Combining N-representability conditions on a budget: 8 electrons in 7 orbitals of the formamidinium ion with its N1–C and C–N3 bonds stretched to 3.15 Å

The formamidinium ion (CH₅N₂⁺, SMILES NC=[NH2+], with its heavy atoms numbered from the left), with its N1–C and C–N3 bonds stretched from 1.30 to 3.15 Å. It lies in the yz plane. We keep 8 electrons in 7 atom-centred combinations of RHF/6-31G orbitals, and freeze the other 16. They are 1 = sp(C), 2 = p(N1), 3 = p(C), 4 = p(N3), 5 = px(N1), 6 = px(N3), 7 = px(C).

H = Σ h_pq E_pq + ½ Σ (pq|rs)(E_pq E_rs − δ_qr E_ps), where E_pq = a_p†a_q + b_p†b_q, and a and b annihilate up and down electrons. Our bounds are for this finite model, defined by these rounded integrals, with h_pq = h_qp, (pq|rs) = (qp|rs) = (rs|pq) and all others zero. All energies are in millihartree.
h11 = −2683, h22 = −2487, h33 = −2366, h44 = −2456, h55 = −2375, h66 = −2375, h77 = −2343, h12 = −10, h13 = −3, h14 = 12, h23 = −8, h24 = 17, h34 = −27, h57 = 1, h67 = 1
(11|11) = 661, (11|22) = 194, (11|33) = 538, (11|44) = 191, (11|55) = 175, (11|66) = 175, (11|77) = 563, (22|22) = 686, (22|33) = 193, (22|44) = 118, (22|55) = 607, (22|66) = 102, (22|77) = 178, (33|33) = 555, (33|44) = 191, (33|55) = 175, (33|66) = 175, (33|77) = 521, (44|44) = 633, (44|55) = 109, (44|66) = 582, (44|77) = 176, (55|55) = 670, (55|66) = 94, (55|77) = 163, (66|66) = 670, (66|77) = 163, (77|77) = 608
(12|12) = 1, (13|13) = 90, (14|14) = 1, (17|17) = 95, (23|23) = 3, (24|24) = 3, (25|25) = 35, (34|34) = 4, (35|35) = 1, (36|36) = 1, (37|37) = 29, (46|46) = 35
(11|12) = −5, (11|13) = 1, (11|14) = 3, (11|23) = 17, (11|24) = −1, (11|34) = 20, (11|57) = −2, (11|67) = −2, (22|12) = −7, (22|13) = −26, (22|14) = 3, (22|23) = 18, (22|24) = −18, (22|34) = −4, (22|57) = −1, (33|12) = −1, (33|23) = 18, (33|24) = −1, (33|34) = 21, (33|57) = −2, (33|67) = −2, (44|12) = −2, (44|13) = 25, (44|14) = 4, (44|23) = −4, (44|24) = −16, (44|34) = 19, (44|67) = −1, (55|12) = −6, (55|13) = −22, (55|14) = 3, (55|23) = 14, (55|24) = −15, (55|34) = −5, (55|57) = −1, (66|12) = −1, (66|13) = 22, (66|14) = 4, (66|23) = −4, (66|24) = −13, (66|34) = 17, (66|67) = −1, (77|12) = −2, (77|13) = 1, (77|14) = 1, (77|23) = 18, (77|24) = −1, (77|34) = 21, (77|57) = −2, (77|67) = −2
(12|13) = 3, (12|23) = −1, (12|24) = 1, (13|14) = 4, (13|23) = 2, (13|34) = −2, (14|34) = 1, (17|25) = 2, (17|46) = −2, (17|47) = −1, (23|24) = −1, (23|34) = 1, (24|34) = −2, (25|35) = 2, (25|37) = −1, (25|45) = −1, (26|36) = −1, (26|46) = −2, (27|37) = 1, (36|46) = 3, (37|46) = −1, (37|47) = 2

What is the best lower bound on the energy E of the lowest singlet that we can find, if the conditions that we add to P, Q and G may cost 3000 in all? The variational 2-RDM (two-electron reduced density matrix) lower bound, or bootstrap, is a semidefinite program. Its unknowns are the one- and two-body moments (expectation values), and it minimizes ⟨H⟩ under conditions that the true state meets. The moments that it finds, the minimizer, need not be those of any state. They can be taken real, and averaged over spin rotations and the changes of orbitals' signs that leave H unchanged. We start with the sum rules ⟨N⟩ = 8, ⟨E_pq N⟩ = 8⟨E_pq⟩ and ⟨S²⟩ = 0, and with ⟨O†O⟩ ≥ 0 for every O that removes two electrons (the P condition), adds two (Q) or moves one (G).

For orbital 1, say, α1 = a1†a1, β1 = b1†b1, α1′ = 1 − α1, n1 = E11, m1 = 2 − n1, q1 = n1 − 1, S1 is its spin, and z1, s1 and d1 project on zero, single and double occupation. A configuration lists the number of electrons in each orbital. The upper bound comes from a truncated configuration-interaction (CI) trial state, here CI in the configurations 2202110, 2112110, 2211110, 0202112, 0222110 and 0112112, at −12575.728. Its main configurations, with their weights rounded down, are 2202110 61.6%, 2112110 32.8%, 0202112 2.1%, 0222110 1.3%, 0112112 1.0%, 2211110 0.88%. We build several such states with the help of full CI, which is affordable here, and pick one with a small error. Full CI also guides the search, by showing how much is left to gain. Numbers are computed in floating point unless they are called proved. Proved bounds are rounded outwards. Unproved energies and gains can be off by 1 in their last digit, as we round them so that they add up. Working uses the printed numbers, an expectation value given without working uses the unrounded moments, and a 0 may be a small number rounded.

P, Q and G give −12662.694, which leaves a gap of 86.966. We show a few of the moments, rounded, in units of 10⁻³. We mostly pick ones that differ a lot from the trial state's, or that a test below depends on.
moment | meaning | trial state | minimizer
m4 | holes in p(N3) | 9 | 479
n7 | electrons in px(C) | 64 | 376
s2 | p(N1) singly occupied | 340 | 599
z1 | sp(C) empty | 45 | 77
m4q6 | holes in p(N3) times excess electrons in px(N3) | 0 | 261
S1·S7 | spin correlation of sp(C) and px(C) | 0 | 26
E24 | an electron from p(N3) to p(N1) | −27 | 172
Against the trial state, the minimizer changes the terms of H that move no electrons by −42.35. Among the others, it saves most on moving an electron from p(N3) to p(N1) (−20.88), then an electron from p(N3) to p(C) (−16.90), then an electron from sp(C) to p(N1) (−7.63).

Erdahl's T1 condition is ⟨O†O + OO†⟩ ≥ 0 for any sum O of products of three annihilators. The three-body terms cancel. T2 is like T1, but for products of a creator followed by two annihilators. The negative eigenvalues of the whole T1 matrix, over spin orbitals, add up to −1250 in those units, with most weight on products of the orbitals 137 (16%), 234 (12%), 236 (5%) and 567 (4%). Those of T2 add up to −6729, led by 2†17 (3%), 4†17 (3%), 2†34 (2%) and 1†14 (2%).

To find the numbered tests, we scan thousands of simple inequalities at the minimizer, and pick a few that it breaks, favouring short ones with a large estimated gain.

(1) The spin of px(C) can couple to sp(C) only while that holds one electron, and S1·S7 is −¾ in a singlet and ¼ in a triplet. So S1·S7 ≤ ¼ s1.
⟨¼ s1 − S1·S7⟩ = ¼(40) − 26 = −16, which is impossible. The trial state gives 0.

(2) X = q2 + q5, the electrons in p(N1) and px(N1) less 2, takes integer values, so X² ≥ X.
⟨X⟩ = ⟨q2 + q5⟩ = 397 + 196 = 593
⟨X²⟩ = ⟨2 − s2 − s5 + 2 q2q5⟩ = 2000 − 599 − 802 + 2(−87) = 425
⟨½X(X − 1)⟩ = ½(425) − ½(593) = −84, which is impossible. The trial state gives 0.

(3) W = S1·S2 − 3 S1·S7 vanishes unless sp(C) has an unpaired electron. If only orbital 2 has one too, W ≥ −¾, and if only 7 has, W ≥ −¾. If both have, W is −½ in the quartet and ½ ± ½√13 in the doublets. So, rounding down, W ≥ −(11/8) s1.
⟨(11/8) s1 + S1·S2 − 3 S1·S7⟩ = (11/8)(40) + (−28) − 3(26) = −51, which is impossible. The trial state gives 0.

(4) X = m4 − q6, or 3 less the electrons in p(N3) and px(N3), takes integer values, so X² ≥ X.
⟨X⟩ = ⟨m4 − q6⟩ = 479 − 179 = 300
⟨X²⟩ = ⟨1 + m4 + 2 z4 − s6 − 2 m4q6⟩ = 1000 + 479 + 2(4) − 813 − 2(261) = 152
⟨½X(X − 1)⟩ = ½(152) − ½(300) = −74, which is impossible. The trial state gives 0.

T2′ extends T2 by letting each of its two squares add its own single annihilators, on any of the same orbitals, to O. Braces limit O to some orbitals. Three sets in braces give the orbitals for each of O's three factors. We can ask that a few orbitals have a positive reduced density matrix, with only the electron numbers and spins that the other orbitals can complete. Its higher moments are new unknowns, shared with any other condition on those orbitals.
A condition's cost is its number of Lagrange multipliers: one for an equation or inequality, and r(r + 1)/2 for each spin block with r rows, which makes 3724 for P, Q and G. Its least eigenvalue is that of its matrix at the current minimizer, in the moments' units, with a row for each distinct product of operators. Its gain is the rise in the bound when we add it and solve again. A density matrix has a row for each allowed state. Higher moments are chosen to make the least eigenvalue as large as possible, even where kept conditions share them.
These are the candidates, each tried on its own. Some come from the tests. The others are of types drawn at random, with any orbitals picked from many choices for a large estimated gain, at this minimizer or at the one with another candidate added.
condition | cost | least eigenvalue | gain
(a) density matrix of {4,6} | 15 | −9.3 | 15.052
(b) (1) for every choice of orbitals | 42 | – | 1.915
(c) T1 on {1,2}{3,7}{3,4,5,7} | 355 | −40 | 10.378
(d) T2′ on {1,2,7} | 606 | −26 | 2.038
(e) T2 on {1,2}†{1,2,4}{2,3,7} | 731 | −31 | 3.798
(f) T1 on {1,2,3,4,7} | 875 | −47 | 15.634
(g) T1 on {1,2,3,4,5} | 875 | −47 | 0.692
(h) T2 on {1,2,3,4,5}†{2,5}{3,4,5} | 1865 | −61 | 0.359

Do the gains add? We try some pairs.
conditions | cost | sum of their gains | gain together
(a) and (c) | 370 | 25.430 | 24.717
(a) and (f) | 890 | 30.686 | 30.313
(a) and (h) | 1880 | 15.411 | 15.574
(b) and (d) | 648 | 3.953 | 2.560
(b) and (f) | 917 | 17.549 | 15.634
(c) and (d) | 961 | 12.416 | 10.378
(c) and (g) | 1230 | 11.070 | 10.927
(c) and (h) | 2220 | 10.737 | 10.798
(d) and (f) | 1481 | 17.672 | 15.634
(e) and (f) | 1606 | 19.432 | 15.677
(f) and (g) | 1750 | 16.326 | 16.081
(g) and (h) | 2740 | 1.051 | 0.719
Of these pairs, (e) and (f) overlap most, by 3.755. (a) and (h) help each other most, by 0.163.

These are all the combinations that fit the budget and leave no room for another candidate.
conditions | cost | sum of their gains | gain together
(a), (b), (c), (d), (e) and (f) | 2624 | 48.815 | 30.531
(a), (b), (c), (d), (e) and (g) | 2624 | 33.873 | 25.588
(a), (b), (c), (d), (f) and (g) | 2768 | 45.709 | 30.838
(a), (b), (c), (d) and (h) | 2883 | 29.742 | 25.039
(a), (b), (c), (e), (f) and (g) | 2893 | 47.469 | 30.999
(a), (b), (e) and (h) | 2653 | 21.124 | 18.754
(a), (b), (f) and (h) | 2797 | 32.960 | 30.717
(a), (b), (g) and (h) | 2797 | 18.018 | 17.800
(a), (c), (e) and (h) | 2966 | 29.587 | 25.217
(b), (c), (e) and (h) | 2993 | 16.450 | 10.845
We keep (a), (b), (c), (e), (f) and (g). Adding up the separate gains would have chosen (a), (b), (c), (d), (e) and (f), and lost 0.468.

The gap is now 55.967. What is still wrong with the minimizer? The unit is now 10⁻⁴.
moment | meaning | trial state | minimizer
m4 | holes in p(N3) | 88 | 2633
n7 | electrons in px(C) | 638 | 3507
s2 | p(N1) singly occupied | 3398 | 6206
q3n7 | excess electrons in p(C) times electrons in px(C) | −421 | −2955
E34 | an electron from p(N3) to p(C) | −770 | −3264
Against the trial state, the minimizer changes the terms of H that move no electrons by −18.13. Among the others, it saves most on moving an electron from p(N3) to p(C) (−24.69), then an electron from p(N3) to p(N1) (−18.62), then an electron from sp(C) to p(N1) (−8.49).

The negative eigenvalues of T1 add up to −9191, led by 567 (9%), 157 (6%), 137 (6%) and 123 (5%). Those of T2 add up to −33675, led by 2†17 (4%), 1†12 (3%), 6†57 (2%) and 5†56 (2%).

(5) X = m1 − q3 − n7, or 3 less the electrons in sp(C), p(C) and px(C), takes integer values, so X² ≥ X.
⟨X⟩ = ⟨m1 − q3 − n7⟩ = 2309 − (−5229) − 3507 = 4031
⟨X²⟩ = ⟨1 + m1 + n7 + 2 z1 − s3 + 2 d7 − 2 m1q3 − 2 m1n7 + 2 q3n7⟩ = 10000 + 2309 + 3507 + 2(476) − 4295 + 2(254) − 2(−348) − 2(2477) + 2(−2955) = 2813
⟨½X(X − 1)⟩ = ½(2813) − ½(4031) = −609, which is impossible. The trial state gives 0.

(6) X = α2 + β2 + α5 + β5 − α1′ − 2 takes integer values, so X(X − 1) ≥ 0.
⟨½X(X − 1)⟩ = ⟨3 + 3 α1′ − 2 α2 − 2 β2 − 2 α5 − 2 β5 − α1′α2 − α1′β2 − α1′α5 − α1′β5 + α2β2 + α2α5 + β2α5 + α2β5 + β2β5 + α5β5⟩ = 30000 + 3(1155) − 2(6877) − 2(6877) − 2(5795) − 2(5795) − 985 − 577 − 797 − 619 + 3774 + 3921 + 3306 + 3306 + 3921 + 1601 = −372, which is impossible. The trial state gives 108.

Leaving out each addition in turn would lose 14.848, 0.000, 0.000, 0.224, 5.411 and 0.468. So T1 on {1,2}{3,7}{3,4,5,7}, for one, could now be dropped. For comparison, P, Q and G would leave 69.256 with all of T1 at a cost of 6958, or 68.300 with all of T2′ at a cost of 74781.

For the conditions that we kept, the Lagrange multipliers write H as a constant plus terms with nonnegative expectation values (a sum-of-squares certificate, too long to print). Rounding them and the trial state, checking in exact arithmetic and rounding the result outwards proves −12631.695 ≤ E ≤ −12575.727.
Evaluating the certificate in the trial state shows where the remaining gap is, rounded so as to add up: 1.353 in P, 2.475 in Q, 49.470 in G, 0.001 in T1 on {1,2}{3,7}{3,4,5,7}, 0.096 in T2 on {1,2}†{1,2,4}{2,3,7}, 1.020 in T1 on {1,2,3,4,7} and 1.552 in T1 on {1,2,3,4,5}. The other conditions have under 0.001 each. Full CI gives −12584.988, so 9.260 of the gap is the trial state's own error.